A donor with three different masses

The masses along x, y and z are 1, 5/3 and 4. In effective atomic units H = ½p_x² + 0.3p_y² + 0.125p_z² − 1/r. Enclose E, the lowest level with odd parity under x → −x, odd parity under y → −y and odd parity under z → −z, in the 3D continuum.

Bounds are rounded outwards (lower ones down, upper ones up). Gaps and percentages come from the printed numbers.

Lowering every inverse mass to 0.25 leaves a Coulomb level with n = 4, so E ≥ −1/(2·0.25·4²) ≥ −0.12500. The kinetic energy contains 0.125(p_x² + p_y² + p_z²), 0.175(p_x² + p_y²) and 0.2p_x². Each can take part of the charge, as a Coulomb problem in 3, 2 and 1 dimensions with n ≥ 4, 5/2 and 1. Shares in the ratio 4 : 2.1875 : 0.4 give E ≥ −1/13.175 ≥ −0.07591. From above, the trial function r³ e^(−λr) with nℓ, abs(m) = 4f, 2 has ⟨H⟩ = (37/120)λ² − 0.25λ, and λ = 0.41 gives E ≤ −0.05066.

To prove E ≥ ε, show that H − ε has no negative eigenvalue. For a share t of the kinetic energy, write H − ε = [t(p² + λ²)/2 − 1/r] + W. The bracket is diagonal in the Sturmians, which are Coulomb functions with the common exponent λ and ⟨1/r⟩ = 1. Its entries are tλn − 1, with n = radial nodes + ℓ + 1, so only the first few are negative. W is a sum of squares ‖Xψ‖². Projecting each Xψ on a few Sturmians can only lower it, and leaves a finite matrix (Bazley–Fox).

Take t = 0.25, λ = 0.71 and ε = −0.06302, so that W = 0.375p_x² + 0.175p_y² + 0.0000075. Drop the last term, which is positive. Let c₁ to c₅ be ψ's coefficients on (nℓ, abs(m)) = (4f, 2), (5f, 2), (6f, 2), (6h, 4), (6h, 2). The bracket is nonnegative on all others, and on these it gives
  −0.29c₁² − 0.1125c₂² + 0.065c₃² + 0.065c₄² + 0.065c₅².
Projected on n ≤ 5, the term in p_x² adds
  0.3347(c₁ + (5√2/44)c₂ − (1/11)c₃ − (7√15/44)c₄ + (7√5/44)c₅)²
  + 0.1815(c₂ + (√2/3)c₃ + (√30/30)c₄ − (√10/30)c₅)²
  + 0.1331(c₃)²
  + 0.1331(c₄)²
  + 0.1331(c₅)².
The term in p_y² adds
  0.1562(c₁ + (5√2/44)c₂ − (1/11)c₃ + (7√15/44)c₄ + (7√5/44)c₅)²
  + 0.08472(c₂ + (√2/3)c₃ − (√30/30)c₄ − (√10/30)c₅)²
  + 0.06213(c₃)²
  + 0.06213(c₄)²
  + 0.06213(c₅)².
The sum has the diagonal 0.201, 0.166, 0.323, 0.455, 0.325. Eliminating c₅ down to c₁ gives the pivots 0.325, 0.450, 0.320, 0.123, 0.024. With no negative pivots, E ≥ −0.06302.

Now every square is projected on n ≤ N + 1 and ℓ ≤ max ℓ + 1. The upper bound is Rayleigh–Ritz's on n ≤ N, with its own λ, and both are checked in interval arithmetic.
N | max ℓ | functions | λ | t | lower | upper | gap/binding | seconds, given λ
4 | 3 | 1 | 0.7 | 0.25 | −0.0616 | −0.0506 | 0.20 | 0.04
5 | 4 | 2 | 0.6 | 0.24 | −0.0593 | −0.0506 | 0.16 | 0.04
6 | 5 | 5 | 0.65 | 0.25 | −0.05564 | −0.05446 | 0.021 | 0.05
8 | 7 | 14 | 0.65 | 0.25 | −0.055089 | −0.05494 | 0.0027 | 0.05
10 | 9 | 30 | 0.65 | 0.25 | −0.0550534 | −0.0550415 | 2.2e-4 | 0.05
13 | 12 | 70 | 0.65 | 0.24 | −0.05504975 | −0.05504862 | 2.1e-5 | 0.06
17 | 13 | 154 | 0.8 | 0.17 | −0.055049324 | −0.055049259 | 1.2e-6 | 0.1
23 | 15 | 336 | 0.8 | 0.17 | −0.0550493023 | −0.0550492977 | 8.4e-8 | 0.3
The binding energy obeys 0.0550492977 ≤ −E ≤ 0.0550493023, and relative gaps use its lower end. The earlier lower bounds fall short of the best upper one by 127% (heaviest mass), 38% (split charge) and 14% (the worked projection).

At N = 13 and ε = −0.05504975, W = 0.38p_x² + 0.18p_y² + 0.005p_z² + 0.00434975. Without the term in p_x², the bound is −0.092; without p_y², the bound is −0.073; without p_z², the bound is −0.05559.

Keeping only the lowest angular momenta, at N = 13 and the same λ, with t searched afresh:
max ℓ | its weight in ψ at N = 23 (uncertified) | lower | upper
3 | 0.8877 | −0.0616 | −0.0506
5 | 0.1031 | −0.05544 | −0.05449
7 | 0.0085 | −0.055078 | −0.054991
9 | 6.4e-4 | −0.0550517 | −0.0550440

The best Ritz function's moments (uncertified), with the first trial's in brackets, are ⟨1/r⟩ ≈ 0.110 (0.102), ⟨x²⟩ ≈ 54.7 (44.6), ⟨y²⟩ ≈ 39.8 (44.6), ⟨z²⟩ ≈ 23.5 (44.6), ⟨p_x²⟩ ≈ 0.0464 (0.0560), ⟨p_y²⟩ ≈ 0.0628 (0.0560) and ⟨p_z²⟩ ≈ 0.104 (0.0560).

Varying the mass along z:
mass along z | binding at least | at most
1.2 | 0.039011 | 0.039012
2.8 | 0.050346 | 0.050349
4 | 0.055049 | 0.055050
5.6 | 0.059355 | 0.059356

The sector's lowest level of H + gp_z² is concave in g, and its slope is the mean ⟨p_z²⟩. So the chords between lower bounds at ±g and E ≤ −0.0550492977 enclose that mean.
g | lower at g | lower at −g | mean ≥ | ≤
0.04 | −0.0513980750 | −0.0599714200 | 0.091 | 0.124
0.004 | −0.0546388639 | −0.0554719145 | 0.1026 | 0.1057
0.0004 | −0.0550077221 | −0.0550910041 | 0.10393 | 0.10427